The one-dimensional soft-Coulomb model of H₂

Two electrons on a continuous line repel by w(r) = 1/√(r² + 2.25), in atomic units. Fixed nuclei of charges 1 and 1 at x = −2.5 and 2.5 attract each with v(x) = −1/√((x + 2.5)² + 2.25) − 1/√((x − 2.5)² + 2.25). E is the lowest singlet, and E′ the second singlet. Nuclear repulsion is not included.

Bounds, including those on v, orbital energies and Onsager's cost, are rounded outwards (lower ones down, upper ones up). Gaps come from the printed numbers.

Cutting the line at ±18 with Neumann conditions can only lower E, and v ≥ −0.113 outside. With one or two electrons out there, their repulsion dropped and the rest bounded as below, the energy is at least −0.726 − 0.113 = −0.839 or −2 × 0.113 = −0.226. So a lower bound for |x| < 18 holds on the whole line, up to −0.839.

At the nuclei, v(2.5) = −1/√27.25 − 2/3 = −0.858. Inside the cuts, orbitals 1 to 4 have energies of at least −0.726, −0.629, −0.414, −0.291. Dropping w gives E ≥ −2 × 0.726 = −1.452.

Onsager: w is positive definite, so the two electrons with countercharges 0.8 and 0.8 at −2.5 and 2.5 have energy ≥ 0, self-terms included. In place of their repulsion, v becomes −0.2/√((x + 2.5)² + 2.25) − 0.2/√((x − 2.5)² + 2.25), at a cost of ½(2 + 0.8² + 0.8²)w(0) + 0.64w(5) ≤ 1.216. The new levels inside the cuts give E ≥ −2 × 0.129 − 1.216 = −1.474, worse than dropping w.

A preliminary trial state gives E ≤ −1.15. Bazley's inequality w ≥ P[P(w + c)⁻¹P]⁻¹P − c holds for any projection P and shift c > 0. If P keeps the orbital products with energy under the cutoff −1.15 + c, all others stay at or above −1.15, and a finite matrix gives the bound. For the orbitals (1,1) alone, ⟨w⟩ ≈ 0.399 would become 1/1.809 − 0.2 ≈ 0.353 at c = 0.2. The cutoff −0.95 keeps six singlets and gives −1.151. The final trial state's main configurations in the first eight orbitals have these uncertified weights.
orbitals | energy | in that matrix's lowest state | in the final trial state
(1,1) | −2 × 0.726 = −1.452 | 0.6742 | 0.6723
(2,2) | −2 × 0.629 = −1.258 | 0.2492 | 0.2506
(1,3) | −0.726 − 0.414 = −1.140 | 0.0766 | 0.0766
(2,4) | −0.629 − 0.291 = −0.920 | left out | 0.0003
all others | – | under 0.0005 | 0.0002

Rayleigh–Ritz with walls at ±18 gives upper bounds, and gaps are relative to w's effect, 0.301.
c | cutoff | Neumann states | lower | upper | gap | time
0.2 | −0.95 | 6 | −1.15095 | −1.15044 | 0.17% | 30 ms
0.5 | −0.65 | 21 | −1.150874 | −1.150817 | 0.019% | 30 ms
1 | −0.15 | 66 | −1.150861 | −1.150846 | 0.0050% | 30 ms
So −1.150861 ≤ E ≤ −1.150846. The trial state has ⟨w⟩ ≈ 0.228 and largest natural occupations 1.4926, 0.5018, 0.0056, under 0.0001, with 1.00 and 1.00 electrons nearest to x = −2.5 and 2.5.

The same method encloses the other state.
state | bound without w (inside the cuts) | main orbitals and weight | lower | upper | minus E
second singlet | −1.355 | (1,2), 67% | −0.9512784 | −0.9512723 | [0.1995676, 0.1995887]

Moving the two nuclei gives:
distance | nuclear repulsion | that plus E | E′ − E
4 | w(4) = 0.2341 | [−0.97622, −0.97620] | [0.20013, 0.20015]
4.5 | w(4.5) = 0.2108 | [−0.96614, −0.96613] | [0.19749, 0.19752]
5 | w(5) = 0.1915653 | [−0.959296, −0.959280] | [0.1995676, 0.1995887]
5.5 | w(5.5) = 0.1754 | [−0.95510, −0.95509] | [0.20469, 0.20471]
6.5 | w(6.5) = 0.1499 | [−0.95152, −0.95151] | [0.21831, 0.21833]
The total rises at each step outwards.